Lower bounds from spin-reflection positivity for an 11-site piece of the triangular lattice in the attractive Hubbard model

The sites, with one orbital each, lie on a triangular grid:

     1   2
   3       4   5
 6   7   8       9
      10      11

The 13 nearest-neighbour bonds are 1–2, 4–5, 6–7–8, 1–3, 2–4, 3–6, 3–7, 4–8, 5–9, 7–10, 8–10 and 9–11. The Hamiltonian is H = −t Σ hᵢⱼ + U Σ nᵢ↑nᵢ↓, where hᵢⱼ = Σσ (c†ᵢσ cⱼσ + h.c.) hops along a bond. Here t = 1 and U = −6, so energies are in units of t.

E(N) is the lowest energy of this finite lattice model with N electrons. We certify E(4) and its even neighbours.

Bounds are rounded outwards (lower ones down, upper ones up), unless marked ≈. Differences and percentages come from the printed numbers, and errors marked < are rounded up.

Every multiplet of 4 electrons has a state with two of each spin. Its amplitudes form a 55×55 matrix W, indexed by the up and down occupations a and b. H acts as L(W) = TW + WT + D∘W, where T is the one-body operator for two spinless fermions, ∘ multiplies entries and D(a, b) = −6a·b. So D is minus a Gram matrix.

Replacing a Hermitian W by |W| can't raise that term and changes no other, so some lowest state has W₀ ⪰ 0 (Lieb). If W ≻ 0 and L(W) ⪰ eW, then E(4) tr(W₀W) = tr(W₀L(W)) ≥ e tr(W₀W). This matrix form of Barta's bound needs only 55×55 factorizations for 3,025 amplitudes. The one-electron levels are −2.754, −1.821, −1.414, −1.213, −0.317, 0.314, 0.750, 1.262, 1.414, 1.626 and 2.153. W = 1 has L(W) = 2T − 12, so the lowest two give e ≈ 2×(−4.575) − 12 = −21.150. The best determinant found gives −14.52131 and a converged Lanczos vector −15.39932. Errors below are measured from the latter, as shares of the correlation energy between the two, 0.87801.

The matrix exp(−βT) is a number-projected BCS state, and multiplying its entries by exp(−gD), a Gutzwiller factor, keeps it positive. With tr W² = 1 and δ = 10⁻⁷ added to the diagonal, the largest e and the Rayleigh quotient bracket E(4) (a dash is below −100):

β | g = 0 | g = 0.05 | g = 0.1 | g = 0.2 | g = 0.3
0.15 | [−18.0, −14.0] | [−18.6, −13.6] | [−19.2, −13.2] | [−20.0, −12.7] | [−20.5, −12.4]
0.3 | [−16.8, −14.82] | [−16.9, −14.58] | [−17.7, −14.1] | [−19.0, −13.3] | [−19.8, −12.8]
0.4 | [−24.7, −14.84] | [−16.13, −14.88] | [−16.9, −14.60] | [−18.4, −13.7] | [−19.4, −13.0]
0.7 | [−81, −14.0] | [−25.2, −14.88] | [−16.19, −15.12] | [−17.2, −14.53] | [−18.6, −13.6]
1.5 | [–, −12.7] | [−39, −14.0] | [−22.3, −14.90] | [−17.7, −15.06] | [−17.8, −14.1]
3 | [–, −12.2] | [−47, −13.5] | [−29, −14.48] | [−20.8, −15.01] | [−19.1, −14.2]

The best lower bound here, at β = 0.4 and g = 0.05, errs by 83%, and the best upper bound, at β = 0.7 and g = 0.1, by 32%. Lanczos vectors grown from W = 1 needn't be positive, so δ is tuned for their lower bounds.

steps | least eigenvalue of W | δ | E(4) ≥ | error | E(4) ≤ | error
4 | 0.02 | 0.03 | −16.40 | 114% | −15.022 | 43%
8 | −0.02 | 0.1 | −17.20 | 205% | −15.345 | 6.2%
12 | −0.006 | 0.1 | −18.32 | 333% | −15.3894 | 1.1%
16 | −0.002 | 0.003 | −16.50 | 125% | −15.39868 | 0.073%
24 | −10⁻⁴ | 3×10⁻⁴ | −15.468 | 7.8% | −15.39930 | 0.0023%
32 | 8×10⁻⁶ | 10⁻⁴ | −15.448 | 5.5% | −15.39932 | <0.002%

After 84 Lanczos steps, W's eigenvalues begin 0.712, 0.340, 0.290, 0.244 and 0.217. With δ = 10⁻⁹ it proves −15.39933 ≤ E(4) ≤ −15.39932, in 0.07 s. Other sectors go the same way.

N | size of W | free electrons | E(N) ≥ | E(N) ≤ | E(N) − E(N − 2)
2 | 11 | −5.508 | −8.1101 | −8.1100 | –
4 | 55 | −9.150 | −15.3994 | −15.3993 | [−7.2894, −7.2892]
6 | 165 | −11.978 | −22.3452 | −22.3451 | [−6.9459, −6.9457]
8 | 330 | −14.404 | −29.1381 | −29.1380 | [−6.7930, −6.7928]

So at N = 4 the next pair costs 0.3433 to 0.3437 more than the last, against 0.814 for free electrons.